How much frustration a ferromagnet on a six-coordinated tetragonal net survives, J = (−1, J₂, −1)

Spins 1/2 sit on an infinite six-coordinated tetragonal net. Its 3D cell has four sites (A1 to A4), and A4(0,0,1) is A4 shifted by (0,0,1) cells. Each cell's twelve bonds form three symmetry classes:
class 1, J₁ = −1: A1–A4, A1–A4(0,0,1), A2–A3, A2–A3(0,0,1) (making chains)
class 2, J₂ > 0: A1–A1(0,0,1), A2–A2(0,0,1), A3–A3(0,0,1), A4–A4(0,0,1) (making chains)
class 3, J₃ = −1: A1–A2, A1–A3(0,−1,−1), A2–A4(1,0,1), A3–A4(1,1,0) (making chains)
H = Σ J Sᵢ·Sⱼ counts each bond once, with ħ = 1. Bound J₂*, the largest J₂ at which the fully polarized state is a ground state.

Bounds, including the single magnon's threshold, are rounded outwards (lower ones down, upper ones up), and a tiny safety margin can shift even round values. Gaps and percentages come from the printed bounds, but the figure after “at least” is the exact difference, rounded down.

Let p₁, p₂, p₃ average the singlet projector Π = 1/4 − S·S by class. A cell's energy exceeds the polarized state's by 4p₁ − 4J₂p₂ + 4p₃. Three spins obey aΠ₁₂ + bΠ₂₃ ≥ Π₁₃/(1/a + 1/b) for a, b > 0, like conductances in series. The path A1–A4(0,0,1)–A1(0,0,1) spans a class-2 bond. Sharing each ferromagnetic coupling among that path's symmetry copies gives 1/2 to each of its two class-1 bonds. So J₂* ≥ 1/(2 × 2) = 1/4.

To test a magnon, tilt the spins by small angles proportional to u = 1, 1, −1, −1 on A1, A2, A3, A4, changing sign with each step along the third axis. A bond's Π is then proportional to (Δu)², and by class Σ(Δu)² is 2 × 2² = 8, 4 × 2² = 16 and 0. So J₂* ≤ 8/16 = 1/2 = 0.5.

Each of these optimized states lies below the polarized one for J₂ over its entry, by interval arithmetic.
state | J₂* ≤
one magnon, with Bloch phases (112°, −112°, −136°) per cell | 0.407
twelve unentangled spins, repeated by (1,0,1) (0,1,2) (0,0,3), with p₂ = 0.38 | 0.423
one 12-site cluster, repeated by (1,0,1) (0,1,2) (0,0,3), with p₂ = 0.40 | 0.400
one 12-site cluster joined by three 4-site gates, repeated by (1,0,1) (0,1,2) (0,0,3), with p₂ = 0.42 | 0.394
A search for compact bound states of two, three or four magnons found none that beats one magnon.

Spread the coefficients of 4p₁ − 4J₂p₂ + 4p₃ over a cluster to make an operator W, perhaps with added terms whose weights cancel over equivalent places. If W ≥ 0, then summing its symmetry copies shows that no state lies below the polarized one, so J₂* ≥ J₂. Here are six of 50 clusters tried with tuned weights, each the best trade-off of bound and simplicity in its size range, except one, picked as a weaker contrast:
I, a class-3 bond with four of its ten neighbours: A1, A2, A1(0,0,1), A2(0,0,−1), A3, A4(0,0,1)
II, a class-2 bond with five of its nine neighbours and two further sites: A1, A1(0,0,1), A4(0,0,1), A4, A4(0,0,2), A1(0,0,−1), A1(0,0,2), A2(−1,0,1), A3(−1,−1,0)
III, a class-1 bond with six of its eight neighbours and two further sites: A1, A4, A1(0,0,−1), A4(0,0,1), A1(0,0,1), A4(0,0,−1), A3(−1,−1,0), A3(0,−1,−1), A1(0,0,−2), A4(0,0,2)
IV, a hexagon with six of its 18 neighbours: A1, A2, A2(0,0,−1), A4(1,0,0), A3(0,−1,0), A3(0,−1,−1), A3, A2(0,−1,−1), A1(0,0,1), A1(0,0,−1), A4(1,0,1), A4(1,0,−1)
V, a triangle with eight of its ten neighbours and two further sites: A1, A4, A1(0,0,−1), A4(0,0,1), A4(0,0,−1), A1(0,0,1), A1(0,0,−2), A2(0,0,−1), A3(0,−1,−1), A2(−1,0,−1), A3(−1,−1,0), A4(0,0,2), A4(0,0,−2)
VI, a hexagon with eight of its 18 neighbours: A1, A2, A2(0,0,−1), A4(1,0,0), A3(0,−1,0), A3(0,−1,−1), A1(0,0,1), A1(0,0,−1), A4(1,0,1), A4(1,0,−1), A4, A1(1,0,0), A4(0,0,1), A1(1,0,−1)
The table has the best J₂ at which a search by Newton's method certified each, to 0.001, with the number of free weights in brackets.
cluster | sites | equal weights | tuned weights | added pair terms | added four-site terms | gap relative to 0.394 | seconds
I | 6 | 0.249 | 0.249 (1) | none free | none free | 37% | 0.2
II | 9 | 0.223 | 0.249 (4) | 0.249 (6) | 0.249 (24) | 37% | 2
III | 10 | 0.225 | 0.249 (5) | 0.249 (9) | 0.249 (57) | 37% | 6
IV | 12 | 0.164 | 0.249 (2) | 0.249 (6) | not run | 37% | 1
V | 13 | 0.227 | 0.249 (7) | 0.249 (20) | not run | 37% | 20
VI | 14 | 0.288 | 0.314 (4) | 0.319 (10) | not run | 19% | 7

At J₂ = 0.31, number the sites of VI from 1 to 14 and share out these weights evenly:
Π, class 1, total 4: 2.58 over 1–11, 1–13, 4–12, 4–14; 1.42 over 7–13, 8–11, 9–12, 10–14
Π, class 2, total −1.24: −0.86 over 1–7, 1–8, 4–9, 4–10; −0.01 over 2–3, 5–6; −0.37 over 11–13, 12–14
Π, class 3, total 4: 1.96 over 1–2, 1–6, 3–4, 4–5; 2.04 over 2–9, 3–8, 5–7, 6–10
Interval Cholesky factorization proves W ≥ 0.0076 outside the polarized multiplet, where it vanishes, so J₂* ≥ 0.31. The table's 0.314 comes from a separate certificate at that J₂, with the weights tuned to seven decimals.

The best lower bound is the table's entry for VI with added pair terms, whose certificate isn't printed. So 0.319 ≤ J₂* ≤ 0.394. Cluster VI closes 48% of the distance from 0.25 to 0.394. The softest single magnon found would put the threshold at 0.407, which the state of one 12-site cluster joined by three 4-site gates proves too high by at least 0.012.